Slowest relaxation of a stirred mixture of 4 species

N particles react by
2A ⇌ A + B, k = 3 forward, 1 back
A + B ⇌ 2B, k = 3 forward, 1 back
A + C ⇌ B + C, k = 3 forward, 1 back
A + C ⇌ B + D, k = 3 forward, 1 back
C + D ⇌ 2D, k = 1 forward, 1 back
at rates k·nn′/N, or k·n(n − 1)/N for like reactants. Bound the master equation's least nonzero decay rate Δ, over all compositions, as N → ∞.

All bounds are rounded outwards (lower ones down, upper ones up). The percentage width comes from the printed bounds.

Write dp/dt = −Hp/N. Detailed balance holds at A:B:C:D = 1:3:1:1, so H is similar to a sum of positive terms hᵢⱼ, one for each pair of particles. It conserves n(C) + n(D). Two particles: H = [[6,−1,0], [−6,4,−2], [0,−3,2]] on AA,AB,BB; H = [[6,−1,−1], [−3,1,0], [−3,0,1]] on AC,BC,BD; H = [[1,−2], [−1,2]] on CD,DD; and H = 0 on any other pair. So a pair term has norm 8.

Upper bounds. The fractions obey a′ = −3a² − 2ab − 6ac + b² + bc + bd, b′ = 3a² + 2ab + 6ac − b² − bc − bd, c′ = −3ac + bd − cd + d², d′ = 3ac − bd + cd − d². Near an equilibrium, linear observables are eigenfunctions up to an error of order 1/√N, so each nonzero eigenvalue x of the linearized dynamics is at least Δ. Among the species present, its matrix is minus the Jacobian. For absent species it is instead minus the rate matrix of one such particle in that background, which counts as lost when a reaction leaves two of them. A search for equilibria with low x gave these examples. By composition A:B:C:D,
0:0:1:0 has [[6,−1,0,0], [−3,1,0,0], [0,0,0,0], [0,0,0,1]], x(x − 1)(x² − 7x + 3) = 0, so Δ ≤ (7 − √37)/2 ≤ 0.45862.
1:3:0:0 has [[12,−4,0,0], [−12,4,0,0], [0,0,3,−3], [0,0,−3,3]]/4, x²(2x − 3)(x − 4) = 0, so Δ ≤ 3/2.
0:0:1:1 has [[6,−2,0,0], [−6,2,0,0], [0,0,1,−1], [0,0,−1,1]]/2, x²(x − 1)(x − 4) = 0, so Δ ≤ 1.
1:3:6:6 has [[48,−16,3,−3], [−48,16,−3,3], [18,−6,9,−9], [−18,6,−9,9]]/16, x²(16x² − 82x + 63) = 0, so Δ ≤ (41 − √673)/16 ≤ 0.9412.
1:3:1:1 has [[18,−6,3,−3], [−18,6,−3,3], [3,−1,4,−4], [−3,1,−4,4]]/6, x²(3x² − 16x + 14) = 0, so Δ ≤ (8 − √22)/3 ≤ 1.104.
1:3:2:2 has [[24,−8,3,−3], [−24,8,−3,3], [6,−2,5,−5], [−6,2,−5,5]]/8, x²(x − 1)(4x − 17) = 0, so Δ ≤ 1.

Lower bounds. H² sums products of pair terms that coincide (≥ 0), share one particle (T) or are disjoint (R ≥ 0). If T + tR ≥ κH for n particles and some fixed t, averaging over the n-subsets of N particles gives T + tR(n − 3)/(N − 3) ≥ κH(N − 2)/(n − 2). For large N the left side is at most H², so Δ ≥ κ/(n − 2). For n = 3, κ is the least generalized eigenvalue away from the zero mode. On the classes of connected states on which H acts:
AAA,AAB,ABB,BBB: H = [[18,−2,0,0], [−18,14,−4,0], [0,−12,10,−6], [0,0,−6,6]], T = [[234,−44,6,0], [−396,182,−64,18], [162,−192,118,−60], [0,54,−60,42]], (κ − 4)(κ − 10)(κ − 16) = 0, κ = 4
AAC,AAD,ABC,ABD,BBC,BBD: H = [[18,0,−2,−1,0,0], [0,6,0,−1,0,0], [−12,0,11,0,−4,−2], [−6,−6,0,5,0,−2], [0,0,−6,0,4,0], [0,0,−3,−3,0,4]], T = [[228,6,−41,−16,6,6], [6,0,0,−1,0,0], [−246,0,101,15,−34,−16], [−96,−6,15,11,0,−6], [54,0,−51,0,22,6], [54,0,−24,−9,6,10]], 26κ⁵ − 549κ⁴ + 2791κ³ − 2582κ² − 1791κ + 647 = 0, κ = −0.6231
ACC,ACD,ADD,BCC,BCD,BDD: H = [[12,0,0,−2,−1,0], [0,7,−2,0,−1,−2], [0,−1,2,0,0,0], [−6,0,0,2,0,0], [−6,−3,0,0,3,−2], [0,−3,0,0,−1,4]], T = [[78,3,0,−14,−8,2], [6,15,−12,0,−1,−6], [0,−6,0,0,1,2], [−42,0,0,8,3,0], [−48,−3,6,6,9,−8], [6,−9,6,0,−4,10]], 3κ⁵ − 29κ⁴ + 42κ³ + 168κ² − 337κ + 9 = 0, κ = −2.402
CCD,CDD,DDD: H = [[2,−2,0], [−2,4,−6], [0,−2,6]], T = [[2,−6,12], [−6,20,−42], [4,−14,30]], κ² − 6κ + 1 = 0, κ = 3 − 2√2
That proves nothing.
For n = 4, t = 1, κ is the least generalized eigenvalue away from the zero mode. On the classes of connected states on which H acts:
AAAA,AAAB,AABB,ABBB,BBBB: H = [[36,−3,0,0,0], [−36,30,−6,0,0], [0,−27,24,−9,0], [0,0,−18,18,−12], [0,0,0,−9,12]], T + R = [[1152,−168,16,0,0], [−2016,960,−272,48,0], [864,−1224,736,−312,96], [0,432,−624,480,−288], [0,0,144,−216,192]], (κ − 8)(3κ − 56)(3κ − 88)(κ − 40) = 0, κ = 8
the 8 states connected to AAAC: κ = 0.7367
the 9 states connected to AACC: κ = 0.2164
the 8 states connected to ACCC: 73κ⁷ − 3158κ⁶ + 52337κ⁵ − 410660κ⁴ + 1487952κ³ − 1790016κ² − 785104κ + 797760 = 0, κ = −0.6658
CCCD,CCDD,CDDD,DDDD: H = [[3,−2,0,0], [−3,6,−6,0], [0,−4,9,−12], [0,0,−3,12]], T + R = [[6,−12,12,0], [−18,48,−72,72], [12,−48,114,−216], [0,12,−54,144]], (κ − 6)(κ² − 15κ + 6) = 0, κ = (15 − √201)/2
That proves nothing.

Lower bounds on Δ as n grows. Knabe's version uses only the n-particle gap ε and the pair term's norm, and the other columns are κ/(n − 2):
n | largest matrix | gap ε of H ≥ | Knabe (ε − 8)/(n − 2) | t = 0 | t = 1 | t = 100 | seconds
3 | 6 | 1.054 | none | fails (≈ −2.4) | fails (≈ −2.4) | fails (≈ −2.4) | 0.02
4 | 9 | 1.385 | none | fails (≈ −0.85) | fails (≈ −0.33) | 0.0517 | 0.03
5 | 12 | 1.719 | none | fails (≈ −0.14) | 0.0513 | 0.291 | 0.05
7 | 20 | 2.469 | none | 0.0909 | 0.197 | 0.424 | 0.08
10 | 36 | 3.765 | none | 0.131 | 0.296 | 0.4537 | 0.1
15 | 72 | 6.091 | none | 0.157 | 0.376 | 0.4572 | 0.3
25 | 182 | 10.72 | 0.118 | 0.171 | 0.418 | 0.45794 | 2

So 0.45794 ≤ Δ ≤ 0.45862, a width of 0.15% of the upper bound. A worst state (uncertified) at n = 25, t = 100 has mean composition <1:4:96:≈0%, against 0:0:100:0% for the best equilibrium above.